Partition function of an Ising spin glass on a 3×4 torus

Spins σ = ±1 on sites a to l have H = −ΣJσσ′ over 24 bonds.
J = 1: ab, bf, ei
J = −1: ai, bj, cg, dh, ef, fg, fj, hl, ij, il, jk
J = 2: ad, ae, bc, cd, ck, gh, gk, kl
J = −2: dl, eh
Bound ln Z at kT = 3.

Bounds are rounded outwards (lower ones down, upper ones up), and the gaps between them come from the printed numbers.

As a trial state, keep only the tree ad, ae, bc, bj, cd, dl, eh, fj, gh, gk, ij. Correlations multiply along it, with t₁ = tanh(1/3) = 0.3215 and t₂ = tanh(2/3) = 0.5828, so the other bonds' J⟨σσ⟩ are: ab via dc, t₂³; ai via dcbj, −t₁²t₂³; bf via j, t₁²; cg via daeh, t₂⁵; ck via daehg, −2t₂⁶; dh via ae, t₂³; ef via adcbj, −t₁²t₂⁴; ei via adcbj, t₁²t₂⁴; fg via jbcdaeh, t₁²t₂⁶; hl via ead, −t₂⁴; il via jbcd, t₁²t₂³; jk via bcdaehg, −t₁t₂⁷; kl via ghead, 2t₂⁶. Gibbs–Bogoliubov adds (t₁² + 2t₂³ − t₂⁴ + t₂⁵ + t₁²t₂⁶ − t₁t₂⁷)/T to 12 ln 2 + 8 ln cosh(2/3) + 3 ln cosh(1/3), so ln Z ≥ 10.290. Retuning the tree's correlations gives 10.331, with ad moving most, to 0.72.

If a random tree contains each bond with probability ρ, then H is the mean of tree models with couplings J/ρ, and convexity bounds ln Z from above. With the three trees
ad, ai, bj, cd, ck, dh, eh, fg, gk, jk, kl
ae, bc, cg, dl, ef, eh, ei, gh, hl, ij, kl
ab, ad, ae, bc, bf, ck, dl, fj, gh, gk, il
equally likely, ln Z ≤ 12 ln 2 + (32/3) ln cosh(1) + (1/3) ln cosh(2) ≤ 13.387. Weighting all spanning trees by Π|J| makes ρ = |J| times the effective resistance: it runs from about 0.31 on cg to about 0.59 on eh. The unrounded values give 13.429.

Any n sites can hold Σρ ≤ n − 1, and within that limit the best ρ evens out |J|/ρ. The densest part is the whole graph, with Σ|J| = 34 for eleven tree bonds. So ln Z ≤ 12 ln 2 + 11 ln cosh(34/33) ≤ 13.346, whatever the signs.

Splitting Z by the relative signs of some spins merges them into one, which feels the sum of their fields. Each line bounds one branch's ln Z with its own best ρ, after any constant ΣJσσ′/T among the merged spins.
c = l: field 2b − g − h − i + 4k; 11 ln 2 + ln cosh(4/3) + 2 ln cosh(1) + 7 ln cosh(20/21) ≤ 11.986
c = −l: field 2b + 4d − g + h + i; 11 ln 2 + ln cosh(4/3) + 9 ln cosh(26/27) ≤ 11.985
c = l = g: field 2b − f + h − i + 6k; −1/3 + 10 ln 2 + ln cosh(2) + 8 ln cosh(7/8) ≤ 10.6598
c = l = −g: field 2b + f − 3h − i + 2k; 1/3 + 10 ln 2 + ln cosh(1) + 8 ln cosh(11/12) ≤ 10.6733
c = −l = g: field 2b + 4d − f + 3h + i + 2k; −1/3 + 10 ln 2 + 2 ln cosh(4/3) + 7 ln cosh(1) ≤ 11.0494
c = −l = −g: field 2b + 4d + f − h + i − 2k; 1/3 + 10 ln 2 + ln cosh(4/3) + 8 ln cosh(23/24) ≤ 11.1916
c = l = g = j: field b − 2f + h − 2i + 5k; −1/3 + 9 ln 2 + ln cosh(5/3) + 7 ln cosh(6/7) ≤ 9.221
c = l = g = −j: field 3b + h + 7k; −1/3 + 9 ln 2 + ln cosh(7/3) + ln cosh(1) + 3 ln cosh(7/9) + 3 ln cosh(2/3) ≤ 9.440
c = l = −g = j: field b − 3h − 2i + k; 1/3 + 9 ln 2 + ln cosh(1) + 4 ln cosh(11/12) + 2 ln cosh(2/3) + ln cosh(1/3) ≤ 8.963
c = l = −g = −j: field 3b + 2f − 3h + 3k; 1/3 + 9 ln 2 + 7 ln cosh(1) + ln cosh(2/3) ≤ 9.816
c = −l = g = j: field b + 4d − 2f + 3h + k; −1/3 + 9 ln 2 + 2 ln cosh(4/3) + 4 ln cosh(1) + ln cosh(2/3) + ln cosh(1/3) ≤ 9.317
c = −l = g = −j: field 3b + 4d + 3h + 2i + 3k; −1/3 + 9 ln 2 + 2 ln cosh(4/3) + 4 ln cosh(7/6) + ln cosh(1) + ln cosh(2/3) ≤ 10.226
c = −l = −g = j: field b + 4d − h − 3k; 1/3 + 9 ln 2 + ln cosh(4/3) + ln cosh(1) + 3 ln cosh(8/9) + 3 ln cosh(2/3) ≤ 9.391
c = −l = −g = −j: field 3b + 4d + 2f − h + 2i − k; 1/3 + 9 ln 2 + ln cosh(4/3) + 6 ln cosh(10/9) + ln cosh(1/3) ≤ 10.459
The table sums Z over these branches and those of further splits, giving each its own retuned tree for the lower bound. The spins are picked greedily for the upper bound, in an untimed search. Gaps are relative to ln Z − 12 ln 2, which by enumeration is 2.539.
spins merged | ln Z ≥ | ln Z ≤ | gap | time
cl | 10.579 | 12.679 | 83% | 0.1 s
clg | 10.587 | 12.307 | 68% | 0.2 s
clgj | 10.681 | 11.809 | 44% | 0.3 s
clgje | 10.777 | 11.588 | 32% | 0.6 s
clgjea | 10.830 | 11.064 | 9.2% | 0.8 s
clgjead | 10.841 | 10.942 | 4.0% | 1 s
clgjeadb | 10.857 | 10.858 | 0.039% | 0.2 s

Of four rings of 3 bonds, aei, cgk and dhl are frustrated; of 15 rings of 4 bonds, 10 are frustrated. Enumeration gives the levels −22 (×2), −20 (×6), −18 (×16), −16 (×46), … and ln Z = 10.857. Bethe's choice ρ = 1 gives 11.156, which the bounds already show to be too high. At other temperatures, without branching, ln Z is bounded as follows.
T | tree ≥ | exact | reweighted ≤
12 | 8.44 | 8.50 | 8.68
6 | 8.81 | 9.02 | 9.72
3/2 | 16.07 | 16.47 | 23.54
3/4 | 30.20 | 30.25 | 46.03